Bounds on the pair-binding energy of an 11-site piece of the triangular lattice in the attractive Hubbard model

The sites, with one orbital each, lie on a triangular grid:

 1   2       3   4   5
   6   7   8       9  10
            11

The 14 nearest-neighbour bonds are 1–2, 3–4–5, 6–7–8, 9–10, 1–6, 2–6, 2–7, 3–8, 4–9, 5–9, 5–10 and 8–11. The Hamiltonian is H = −t Σ hᵢⱼ + U Σ nᵢ↑nᵢ↓, where hᵢⱼ = Σσ (c†ᵢσ cⱼσ + h.c.) hops along a bond. Here t = 1 and U = −8, so energies are in units of t.

E(N) is the lowest energy of this finite lattice model with N electrons and any spin. We bound Δ = E(12) + E(10) − 2E(11).

Bounds are rounded outwards (lower ones down, upper ones up). Differences and percentages come from the printed numbers.

The one-electron levels are −2.7125, −2.6210, −1.5846, −0.5409, 0, 0.4642, 1 (twice), 1.1775, 1.7081 and 2.1094, so 11 free electrons leave an open shell, with one in the orbital at 0.4642. Site by site, the frontier orbital is (0.23, −0.05, 0.45, −0.39, −0.14, −0.05, −0.15, 0.18, −0.14, 0.59, −0.38) at 0.4642.

energy | N = 10 | N = 11 | N = 12 | second difference
free electrons | −14.9180 | −14.4538 | −13.9896 | 0.0000
least interaction energy | −40 | −40 | −48 | −8
best determinant found (upper bounds) | −42.966 | −44.635 | −50.948 | −4.644
Lanczos vector (upper bounds) | −44.383 | −46.050 | −52.202 | −4.485

The Lanczos vectors have spins 0, 1/2 and 0. To prove Δ < 0, a lower bound on E(11) must exceed the mean of its neighbours' upper bounds, −48.2925. For each N we minimize ⟨H⟩ over moments for which ⟨A†B⟩ is a positive semidefinite matrix and ⟨A†(Σnᵢ − N)⟩ = 0, averaging over the four permutations of the sites that preserve H, and verify the dual solution in interval arithmetic. For N = 11 every multiplet has a member with total Sᶻ = ½, so that is fixed too. Rung 0 draws A and B from 1, cᵢσ, nᵢ, nᵢ↑nᵢ↓, cᵢ↑cᵢ↓ and the spins Sᵢ, and each later rung adds a family, all together with adjoints, spin-rotated images and i ↔ j.

rung | added | most moments | seconds | E(10) ≥ | E(11) ≥ | E(12) ≥ | Δ ≥ | Δ ≤
0 | – | 515 | 0.5 | −54.919 | −54.455 | −61.990 | −24.809 | 12.325
1 | nᵢ↓cᵢ↑ on the 11 sites | 739 | 0.7 | −45.606 | −47.939 | −53.487 | −6.993 | −0.707
2 | c†ⱼ↓cᵢ↑cᵢ↓ on the 14 bonds | 1577 | 3.4 | −45.382 | −47.425 | −53.102 | −6.384 | −1.735
3 | nᵢcⱼ↑ on the 14 bonds | 2843 | 11 | −44.645 | −46.797 | −52.422 | −4.967 | −2.991
4 | c†ᵢσ cⱼσ′ and cᵢσ cⱼσ′ on the 14 bonds | 3973 | 22 | −44.644 | −46.766 | −52.420 | −4.964 | −3.053

Rung 1 is the first to prove Δ < 0, so no chemical potential makes N = 11 the ground state. Moving one electron between two separate copies that hold 11 each lowers their total energy by 3.053 to 4.964. The last brackets on the three energies are 0.261, 0.716 and 0.218 wide, which makes that on Δ 1.911 wide, or 43% of the trial states' |Δ|.

Rung 3 gives these bounds when it is told less about the sector. With only the mean number fixed, it admits an equal mixture of 10 and 12 electrons, so no list of operators could prove Δ < 0.

rung 3 with | E(10) ≥ | E(11) ≥ | E(12) ≥ | Δ ≥ | Δ ≤
no condition on Sᶻ | −44.645 | −48.572 | −52.422 | −4.967 | 0.559
only ⟨Σnᵢ⟩ = N | −44.645 | −48.572 | −52.422 | −4.967 | 0.559

These are some of the last rung's uncertified moments, with the symmetry-averaged trial states' in brackets.

moment | N = 10 | N = 11 | N = 12
⟨n₁⟩ | 1.107 (1.263) | 1.235 (1.283) | 1.339 (1.321)
⟨n₂⟩ | 0.637 (0.595) | 0.641 (0.556) | 0.685 (0.582)
⟨n₃⟩ | 1.058 (1.124) | 1.178 (1.170) | 1.367 (1.594)
⟨n₄⟩ | 0.993 (0.870) | 1.071 (1.144) | 1.121 (1.139)
⟨n₅⟩ | 0.638 (0.651) | 0.643 (0.532) | 0.751 (0.734)
⟨n₇⟩ | 1.126 (1.353) | 1.127 (1.307) | 1.286 (1.428)
⟨n₈⟩ | 0.941 (0.817) | 0.992 (0.855) | 0.906 (0.695)
Σ⟨nᵢ↑nᵢ↓⟩ | 4.488 (4.505) | 4.642 (4.600) | 5.535 (5.545)

Around other electron numbers, rung 2 gives:

N | E(N) ≥ | E(N) ≤ | Δ ≥ | trial Δ | Δ ≤
7 | −31.261 | −30.047 | – | – | –
8 | −37.136 | −36.365 | 1.972 | 4.568 | 6.110
9 | −39.497 | −38.115 | −6.288 | −4.518 | −1.754
10 | −45.382 | −44.383 | 1.844 | 4.601 | 6.599
11 | −47.425 | −46.050 | −6.384 | −4.485 | −1.735
12 | −53.102 | −52.202 | 1.919 | 4.735 | 6.535
13 | −55.060 | −53.619 | −6.324 | −4.606 | −1.724
14 | −60.460 | −59.642 | 1.831 | 4.732 | 6.368
15 | −62.393 | −60.933 | – | – | –